Consistent marginals for the spin-½ Ising chain with a field along z and off-diagonal exchange

Each site n ∈ ℤ has a spin Sₙ of length ½ (ħ = 1), and

H = Σₙ [SˣₙSˣₙ₊₁ − 0.5 Sᶻₙ + 0.25 (SᶻₙSˣₙ₊₁ + SˣₙSᶻₙ₊₁)].

Bound the ground-state energy per site, e, by requiring a cluster's density matrix to look translation invariant.

Gaps and percentages come from the printed, rounded numbers, unless stated otherwise.

On S₁S₂S₃, sharing each term equally among its copies gives

K = (1/2) (Sˣ₁Sˣ₂ + Sˣ₂Sˣ₃) − (1/6) (Sᶻ₁ + Sᶻ₂ + Sᶻ₃) + (1/8) (Sᶻ₁Sˣ₂ + Sˣ₁Sᶻ₂ + Sᶻ₂Sˣ₃ + Sˣ₂Sᶻ₃),

whose translates add up to H. The lowest of the 8 levels of K is −0.3599. So e ≥ −0.3599 (bounds are verified and rounded outwards). Averaged over translations, the true state has the same reduced density matrix (marginal) on S₁S₂ and S₂S₃, and minimizing ⟨K⟩ under that condition raises the bound to −0.3494. To see what matters, each row below requires one more operator to have the same mean on all its copies in the cluster. Each was picked for its gain and simplicity, from up to 13 tried at that step.

operator | copies' means in the previous optimal density matrix | e ≥ | part of the full gain so far
Sᶻₙ | 0.38, 0.23, 0.38 | −0.3512 | 83%
Sˣₙ | −0.15, 0.02, −0.15 | −0.3494 | 100%

The multipliers of these conditions add terms that cancel between translates. Rounded, they give the certificate

K′ = 0.5 Sˣ₁Sˣ₂ + 0.5 Sˣ₂Sˣ₃ − 0.08 Sᶻ₁ − 0.34 Sᶻ₂ − 0.08 Sᶻ₃ + 0.125 (Sᶻ₁Sˣ₂ + Sˣ₁Sᶻ₂) + 0.125 (Sᶻ₂Sˣ₃ + Sˣ₂Sᶻ₃) − 0.01 Sˣ₁ + 0.02 Sˣ₂ − 0.01 Sˣ₃.

The lowest of the 8 levels of K′ is −0.34954. So e ≥ −0.3496. The last row's −0.3494 uses the multipliers before rounding, in a separate certificate.

On S₁…S₄, equal shares give −0.34985, and equal marginals on S₁S₂S₃ and S₂S₃S₄ give −0.34170.

operator | copies' means in the previous optimal density matrix | e ≥ | part of the full gain so far | lost if only this row is dropped (from unrounded values)
Sᶻₙ | 0.372, 0.296, 0.296, 0.372 | −0.34423 | 69% | 97%
SʸₙSʸₙ₊₁ | 0.103, 0.049, 0.103 | −0.34188 | 98% | 28%
Sˣₙ | −0.079, −0.053, −0.053, −0.079 | −0.34170 | 100% | 2%

Rounded, the multipliers of these conditions give

K″ = 0.34 Sˣ₁Sˣ₂ + 0.32 Sˣ₂Sˣ₃ + 0.34 Sˣ₃Sˣ₄ − 0.04 Sᶻ₁ − 0.21 Sᶻ₂ − 0.21 Sᶻ₃ − 0.04 Sᶻ₄ + 0.08 (Sᶻ₁Sˣ₂ + Sˣ₁Sᶻ₂) + 0.09 (Sᶻ₂Sˣ₃ + Sˣ₂Sᶻ₃) + 0.08 (Sᶻ₃Sˣ₄ + Sˣ₃Sᶻ₄) + 0.04 Sʸ₁Sʸ₂ − 0.08 Sʸ₂Sʸ₃ + 0.04 Sʸ₃Sʸ₄.

The multiplier of Sˣₙ rounds to zero. The lowest of the 16 levels of K″ is −0.34205. So e ≥ −0.34205. The last row's −0.34170 uses the multipliers before rounding, in a separate certificate.

Matrix-product states of bond dimension χ give e ≤ −0.3320 (χ = 2), −0.3323 (χ = 4) and −0.3324 (χ = 8 to 32). The best product state found has −0.32454, so the correlation energy is about 0.00786. The table's three lower bounds impose no condition, equal means for the terms of H, and equal marginals. The gap from the third to −0.3324 is given relative to the correlation energy.

cluster | states | no condition | terms of H | marginals | gap | time
S₁S₂ | 4 | −0.375 | −0.375 | −0.375 | 542% | 0.01 s
S₁S₂S₃ | 8 | −0.3599 | −0.3512 | −0.3494 | 216% | 0.01 s
S₁…S₄ | 16 | −0.34985 | −0.3418 | −0.34170 | 118% | 0.01 s
S₁…S₅ | 32 | −0.348 | −0.3384 | −0.3383 | 75% | 0.03 s
S₁…S₆ | 64 | −0.344 | −0.3365 | −0.3365 | 52% | 0.1 s
S₁…S₇ | 128 | −0.344 | −0.3354 | −0.3354 | 38% | 2 s

Hence −0.3354 ≤ e ≤ −0.3324. The lower bound comes from the marginals on S₁…S₇, by a separate certificate that is not printed. On S₁…S₇, operators outside H add nothing to the digits of −0.3354.

uncertified mean | optimum on 3 spins | on 7 | trial state
SˣₙSˣₙ₊₁ | −0.157 | −0.150 | −0.144
Sᶻₙ | 0.323 | 0.315 | 0.322
SᶻₙSˣₙ₊₁ + SˣₙSᶻₙ₊₁ | −0.124 | −0.111 | −0.110
Sˣₙ | −0.062 | −0.060 | −0.060

The optimum has entropy under 0.01 bits on S₁S₂S₃ but 0.66 on S₁S₂, a drop that no translation-invariant state can have. On S₁…S₇ the drop is 0.68 bits.

With coefficient g on O = SᶻₙSˣₙ₊₁ + SˣₙSᶻₙ₊₁, equal marginals within S₁…S₆ and freshly optimized trial states with χ ≤ 16 give:

g | e ≥ | e ≤ | product state | gap | ⟨O⟩ at the optimum | in the trial state
0.125 | −0.3257 | −0.3219 | −0.3156 | 60% | −0.059 | −0.057
0.25 | −0.3365 | −0.3324 | −0.32454 | 52% | −0.112 | −0.110
0.375 | −0.3534 | −0.3489 | −0.3385 | 43% | −0.156 | −0.153
0.5 | −0.3752 | −0.3703 | −0.3563 | 35% | −0.191 | −0.188
0.75 | −0.4293 | −0.4236 | −0.4003 | 24% | −0.238 | −0.234